Moment bounds for a linear bridge between formally t₂g² and t₂g⁵ ions

The cluster has eight orbitals and 11 electrons, with model parameters in eV:
- ion A: orbitals xz, yz and xy at ε = −1, with yz raised by 1; U = 6, J = 1
- ligand L: orbitals x and y at ε = 0; no interaction
- ion B: orbitals xz, yz and xy at ε = −15; U = 6, J = 1
Each atom has Σ εᵢnᵢ + U Σ nᵢ↑nᵢ↓, plus Kanamori's (U − 5J/2)nᵢnⱼ − 2J Sᵢ·Sⱼ + J(c†ᵢ↑c†ᵢ↓cⱼ↓cⱼ↑ + h.c.) for each pair of its orbitals. The hopping −t Σσ (c†ᵢσ cⱼσ + h.c.) has t = 0.5 for A(xz)–L(x), A(yz)–L(y), B(xz)–L(x) and B(yz)–L(y).

E(S) is this finite model's lowest energy with total spin S, measured from −34 eV, the rounded minimum without hopping. Do high-degree operators on single atoms or bilinears between atoms give the better lower bound?

Bounds are rounded outwards (lower ones down, upper ones up). Gaps and percentages come from the printed numbers, and those marked ≤ are rounded up.

Writing n(s) for n electrons with spin s, the interacting atoms have these lowest energies at and near their fillings:
- A: 1(1/2) at −1; 2(0) at 3; 2(1) at 1; 3(1/2) at 9.586; 3(3/2) at 7
- B: 4(0) at −35; 4(1) at −37; 5(1/2) at −35; 6(0) at −30

Without hopping, a lowest state has 2(1) on A, 4(0) on L and 5(1/2) on B, at 1 − 35. With it, numerical eigenvectors give E(1/2) ≤ −0.15311, E(3/2) ≤ −0.15104 and E(5/2) ≤ 3.7339. For certified lower bounds we minimize ⟨H⟩ over symmetric moments that make ⟨X†Y⟩ positive semidefinite for X and Y in one list for the whole cluster, in a state annihilated by Σnᵢ − 11, by the total Sᶻ − S and S⁺, and by operators that lead to an impossible sector. The list always has 1, c, c† and the bilinears within each atom.

One route adds the bilinears between atoms, which gives the D, Q and G conditions. The other makes each interacting atom's density matrix positive, and adds the spin-½ parts of its cubic operators c†cc and quintic ones c†c†ccc, with adjoints, in which just one orbital, a hopping one, appears an odd number of times. For example, with A's orbitals numbered in order, the commutator of c₁↑ with that atom's energy is −c₁↑ + 6n₁↓c₁↑ + 3n₂↑c₁↑ + 4n₂↓c₁↑ − S⁻₂c₁↓ + c†₁↓c₂↓c₂↑ + 3n₃↑c₁↑ + 4n₃↓c₁↑ − S⁻₃c₁↓ + c†₁↓c₃↓c₃↑. Sets that were too large or didn't converge for S = 1/2 are left out.

constraints | moments for each S | seconds | E(1/2) ≥ | E(3/2) ≥ | gap/|E(1/2)|
atomic density matrices | 378, 378 | 1.2 | −0.259 | −0.1687 | 69%
those + cubic | 686, 686 | 2.5 | −0.1634 | −0.15125 | 6.7%
those + cubic + quintic | 3498, 3498 | 84 | −0.1614 | −0.15119 | 5.4%
DQG | 678, 678 | 1.9 | −0.15341 | −0.15106 | 0.20%
DQG + atomic density matrices | 798, 798 | 4.8 | −0.15341 | −0.15106 | 0.20%

For the doublet, which hopping takes down to −0.153 eV, DQG ends within 0.3 meV, while the atomic route leaves 8.29 meV. The trial states put the quartet 2.07 meV above the doublet, and the table proves at least 2.05 meV. These are some uncertified optimal moments for S = 1/2, each rounded on its own, where a hop is Σσ (c†c + h.c.).

mean of | first row | with cubic | DQG | last row | trial state, symmetrized
electrons in A(xz) | 0.990 | 1.000 | 1.003 | 1.003 | 1.003
electrons in A(yz) | 0.018 | 0.015 | 0.012 | 0.012 | 0.011
electrons in A(xy) | 1.000 | 1.000 | 1.000 | 1.000 | 1.000
electrons in L(x) | 1.968 | 1.984 | 1.986 | 1.986 | 1.986
electrons in L(y) | 1.983 | 1.988 | 1.989 | 1.989 | 1.989
electrons in B(xz) | 1.254 | 1.072 | 1.012 | 1.012 | 1.011
electrons in B(yz) | 1.786 | 1.941 | 1.999 | 1.999 | 2.000
electrons in B(xy) | 2.000 | 2.000 | 2.000 | 2.000 | 2.000
spin squared on A | 2.014 | 2.013 | 2.010 | 2.010 | 2.009
spin squared on B | 0.720 | 0.740 | 0.742 | 0.742 | 0.742
hop A(xz)–L(x) | 0.346 | 0.152 | 0.118 | 0.118 | 0.118
hop A(yz)–L(y) | 0.345 | 0.304 | 0.295 | 0.295 | 0.294
hop L(x)–B(xz) | 0.296 | 0.198 | 0.202 | 0.202 | 0.202
hop L(y)–B(yz) | 0.055 | 0.018 | 0.003 | 0.003 | 0.003
spin product of A and B | −0.972 | −0.986 | −0.989 | −0.989 | −0.989

Scaling every hopping changes the comparison as follows.

S | factor | E(S) ≤ | with cubic | gap | DQG | gap
1/2 | 0.25 | −0.009512 | −0.00992 | 4.3% | −0.009524 | ≤0.13%
1/2 | 0.5 | −0.038094 | −0.0400 | 5.0% | −0.038144 | 0.13%
1/2 | 2 | −0.6252 | −0.7038 | 13% | −0.6280 | 0.45%
1/2 | 4 | −2.7258 | −3.061 | 12% | −2.7492 | 0.86%
3/2 | 0.25 | −0.009504 | −0.009506 | ≤0.03% | −0.009505 | ≤0.02%
3/2 | 0.5 | −0.037964 | −0.037976 | ≤0.04% | −0.037966 | ≤0.01%
3/2 | 2 | −0.59229 | −0.5966 | 0.73% | −0.59239 | 0.017%
3/2 | 4 | −2.22315 | −2.2989 | 3.4% | −2.22395 | 0.036%